Certifying the spin gap of a seven-site cluster with 13 bonds in the Hubbard model

The seven sites have one orbital each, and the 13 bonds are 1–2–…–7, 1–4, 1–7, 2–6, 2–7, 3–7, 4–6 and 5–7. The Hamiltonian is H = −Σ tᵢⱼhᵢⱼ + U Σ nᵢ↑nᵢ↓, where hᵢⱼ = Σσ (c†ᵢσ cⱼσ + h.c.) hops along a bond. The hopping tᵢⱼ is 0.5 on 5–7, and 1 on the other bonds, with U = 6.

For six electrons in this finite lattice model, E(S) is the lowest energy with total spin S. Which spin lies lowest, and by how much?

Bounds are rounded outwards (lower ones down, upper ones up). Gaps and percentages come from the rounded numbers.

The one-electron levels are −3.668, −1.036, −0.178, 0, 0.808, 1.334 and 2.740, so six free electrons close a shell below a gap of 0.178. Site by site, the frontier orbitals are (0.36, −0.23, 0.36, 0.59, −0.15, −0.47, −0.30) at −0.178 and (0.71, 0, −0.71, 0, 0, 0, 0) at 0.

S | multiplets | free electrons | E(S) ≤ (numerical eigenvector)
0 | 490 | −9.76 | −5.553
1 | 588 | −9.59 | −5.823
2 | 140 | −7.74 | −4.960
3 | 7 | −2.74 | −2.739

The trial states suggest Δ = E(0) − E(1) ≈ 0.270, but a positive lower bound on Δ needs a lower bound on E(0) above −5.823. We minimize ⟨H⟩ over moments for which ⟨A†B⟩ is a positive semidefinite matrix, and verify the dual solution in interval arithmetic. The sector enters as ⟨A†Z⟩ = 0 for Z = Σnᵢ − 6 and the total Sᶻ − S and S⁺, which annihilate a multiplet's top state. Moments are averaged over the symmetry (1↔3). Rung 0 draws A and B from 1, cᵢσ, nᵢ, nᵢ↑nᵢ↓, cᵢ↑cᵢ↓ and the spins Sᵢ, and each later rung adds a family, all together with adjoints, spin-rotated images and i ↔ j.

rung | added | moments | seconds | E(0) ≥ | E(1) ≥ | Δ ≥ | Δ ≤
0 | – | 123 and 223 | 0.1 | −9.643 | −9.587 | −3.820 | 4.034
1 | nᵢ↓cᵢ↑ on the 7 sites | 170 and 317 | 0.1 | −7.003 | −6.643 | −1.180 | 1.090
2 | Sᶻᵢcⱼ↑ + S⁻ᵢcⱼ↓ on the 13 bonds | 495 and 1042 | 1.1 | −6.091 | −6.061 | −0.268 | 0.508
3 | Sᶻᵢcₖ↑ + S⁻ᵢcₖ↓ on the 8 pairs i, k two bonds apart | 755 and 1687 | 3.5 | −5.972 | −5.980 | −0.149 | 0.427
4 | Sᶻᵢ(nⱼ↓ − ½)cⱼ↑ + S⁻ᵢ(nⱼ↑ − ½)cⱼ↓ on the 13 bonds | 1394 and 2958 | 13 | −5.835 | −5.906 | −0.012 | 0.353
5 | c†c and cc on all 21 pairs (the D, Q and G conditions) | 1654 and 3653 | 22 | −5.795 | −5.880 | 0.028 | 0.327
6 | Sᵢ×Sⱼ on the 13 bonds | 1678 and 3965 | 29 | −5.793 | −5.877 | 0.030 | 0.324

Rung 5 is the first to prove Δ > 0, and the last bracket is 109% as wide as the expected gap. For the other spins, rung 1 without the condition on S⁺ gives E(S) ≥ −5.520 for all S ≥ 2. So the ground state is a triplet, and these bounds put every other spin at least 0.030 higher. Here the sectors are small enough for verified Cholesky factorizations of H − E. With the numerical eigenvectors they give −5.5537 ≤ E(0) ≤ −5.5536 and −5.8231 ≤ E(1) ≤ −5.8230, so 0.2693 ≤ Δ ≤ 0.2695. The differences of each rung's two lower bounds, −0.360, −0.030, 0.008, 0.071, 0.085 and 0.084 from rung 1 on, are only estimates, and rungs 1 and 2 have the sign opposite to the trial states'.

Fixing Sᶻ = 0 alone could never prove this order, since the triplet has such a component too. At rung 3 the bound with no condition on the spin is −6.045, against −5.972 for S = 0.

Some uncertified moments at rung 6, beside the symmetry-averaged trial states', are:

moment | S = 0, optimum | S = 0, trial | S = 1, optimum | S = 1, trial
⟨Sᶻ₁⟩ | 0.000 | 0.000 | 0.375 | 0.387
⟨Sᶻ₂⟩ | 0.000 | 0.000 | −0.042 | −0.051
⟨Sᶻ₄⟩ | 0.000 | 0.000 | 0.185 | 0.199
⟨Sᶻ₅⟩ | 0.000 | 0.000 | −0.077 | −0.104
⟨Sᶻ₆⟩ | 0.000 | 0.000 | 0.169 | 0.177
⟨Sᶻ₇⟩ | 0.000 | 0.000 | 0.016 | 0.005
⟨h₁₂⟩ | 0.556 | 0.321 | 0.567 | 0.566
⟨h₁₄⟩ | 0.484 | 0.499 | 0.417 | 0.399
⟨h₁₇⟩ | 0.480 | 0.300 | 0.522 | 0.523
⟨h₂₆⟩ | 0.480 | 0.606 | 0.471 | 0.459
⟨h₂₇⟩ | 0.985 | 1.153 | 1.143 | 1.176
⟨h₄₅⟩ | 0.832 | 1.027 | 0.934 | 0.950
⟨h₄₆⟩ | 0.535 | 0.602 | 0.517 | 0.514
⟨h₅₆⟩ | 0.978 | 0.992 | 0.943 | 0.954
electrons per orbital at −1.036 | 1.559 | 1.608 | 1.617 | 1.636
electrons per orbital at −0.178 | 1.056 | 1.236 | 0.999 | 0.996
electrons per orbital at 0.000 | 0.872 | 0.716 | 0.995 | 1.000
electrons per orbital at 0.808 | 0.378 | 0.279 | 0.296 | 0.261

For other values of U the first rungs give these lower bounds on Δ.

U | E(1) ≤ | E(0) ≤ | difference | rung 1 | rung 2 | rung 3
−8 | −22.093 | −27.361 | −5.268 | −6.242 | −6.136 | −6.074
−2 | −12.050 | −13.115 | −1.065 | −1.519 | −1.409 | −1.294
1 | −8.602 | −8.543 | 0.059 | −0.280 | −0.071 | −0.009
2 | −7.787 | −7.605 | 0.182 | −0.516 | −0.114 | −0.006
4 | −6.595 | −6.330 | 0.265 | −0.924 | −0.201 | −0.076
8 | −5.308 | −5.049 | 0.259 | −1.318 | −0.314 | −0.196
16 | −4.341 | −4.108 | 0.233 | −1.423 | −0.381 | −0.236